Sums of squares for a spin-½ chain with XIZ, ZIX, XYY and YYX terms

Each site n ∈ ℤ has a spin ½, with Pauli matrices Xₙ, Yₙ, Zₙ, and

H = Σₙ [XₙZₙ₊₂ + ZₙXₙ₊₂ + 0.5 (XₙYₙ₊₁Yₙ₊₂ + YₙYₙ₊₁Xₙ₊₂)].

Bound the ground-state energy per site, e, by writing H as a constant plus squares.

Bounds are rounded outwards (lower ones down, upper ones up), but values after ≈ are rounded to the nearest. Gaps come from the printed numbers, unless stated otherwise.

Term by term, e ≥ −3. Anticommuting terms do better, with a term shared among its translates where that helps: (0.5X₁Z₃ + (1/6)X₁Y₂Y₃ + (1/6)X₂Y₃Y₄ + 0.5X₃Z₅ + (1/6)X₃Y₄Y₅)² = 7/12 and (0.5Z₁X₃ + (1/6)Y₁Y₂X₃ + (1/6)Y₂Y₃X₄ + 0.5Z₃X₅ + (1/6)Y₃Y₄X₅)² = 7/12, so e ≥ −√(7/12) − √(7/12) ≥ −1.528.

A square A†A has a nonnegative mean, and a Pauli string's lies in [−1, 1]. Write ≃ for equality once summed over translates.
A = 5 + 3Z₁X₃ + 3Z₃X₅ + Y₁Y₂X₃ + Y₂Y₃X₄ + Y₃Y₄X₅ has A†A = 46 + 30Z₁X₃ + 30Z₃X₅ + 10Y₁Y₂X₃ + 10Y₂Y₃X₄ + 10Y₃Y₄X₅ ≃ 46 + 60Z₁X₃ + 30Y₁Y₂X₃.
B = 5 + 3X₁Z₃ + 3X₃Z₅ + X₁Y₂Y₃ + X₂Y₃Y₄ + X₃Y₄Y₅ has B†B = 46 + 30X₁Z₃ + 30X₃Z₅ + 10X₁Y₂Y₃ + 10X₂Y₃Y₄ + 10X₃Y₄Y₅ ≃ 46 + 60X₁Z₃ + 30X₁Y₂Y₃.
The summand of H is then ≃ (1/60) A†A + (1/60) B†B − 23/15, so e ≥ −23/15 ≈ −1.5333. That does no better than the anticommuting sets.

Matrix-product states of bond dimension χ give e ≤ −1.188 (χ = 2), −1.325 (χ = 4), −1.337 (χ = 8) and −1.342 (χ = 16 to 32). From its unrounded means, the best has ⟨A†A⟩ = 5.7 and ⟨B†B⟩ = 5.7. With their weights these contribute 0.095 + 0.095 = 0.190, which up to rounding is its excess over −23/15. The best product state found has −1.000, which puts the correlation energy at about 0.342. Gaps to −1.342 below are fractions of that.

A semidefinite program finds the best squares built from all strings, of limited length, in a window of sites, with leftover terms of H bounded by their size:

most factors | most sites spanned | window | strings | e ≥ | gap | time
1 | 1 | 4 | 13 | −3 | 485% | 0.01 s
1 | 1 | 12 | 37 | −3 | 485% | 0.02 s
2 | 2 | 4 | 40 | −2.086 | 218% | 0.02 s
2 | 2 | 10 | 112 | −2.00001 | 192% | 0.2 s
2 | 3 | 6 | 100 | −1.516 | 51% | 0.2 s
3 | 3 | 4 | 112 | −2.083 | 217% | 0.1 s
3 | 3 | 6 | 208 | −1.487 | 42% | 2 s
2 | 3 | 10 | 184 | −1.480 | 40% | 2 s

So −1.480 ≤ e ≤ −1.342. The lower bound comes from the row (2, 3, 10), by a separate certificate that is not printed. The row (2, 3, 6) falls from −1.516 to −1.631 when the squares may not use Yₙ anywhere, −1.586 without XₙXₙ₊₂, −1.584 without ZₙZₙ₊₂, −1.543 without XₙYₙ₊₂, −1.543 without YₙXₙ₊₂, −1.526 without XₙZₙ₊₂ and −1.526 without ZₙXₙ₊₂. Dropping Xₙ alone widens its unrounded gap by under 1%. Other strings, which it uses no more than these, were not tested.

uncertified mean | best row's optimum | trial state
XₙZₙ₊₂ | −0.632 | −0.599
ZₙXₙ₊₂ | −0.632 | −0.599
XₙYₙ₊₁Yₙ₊₂ | −0.216 | −0.146
YₙYₙ₊₁Xₙ₊₂ | −0.216 | −0.146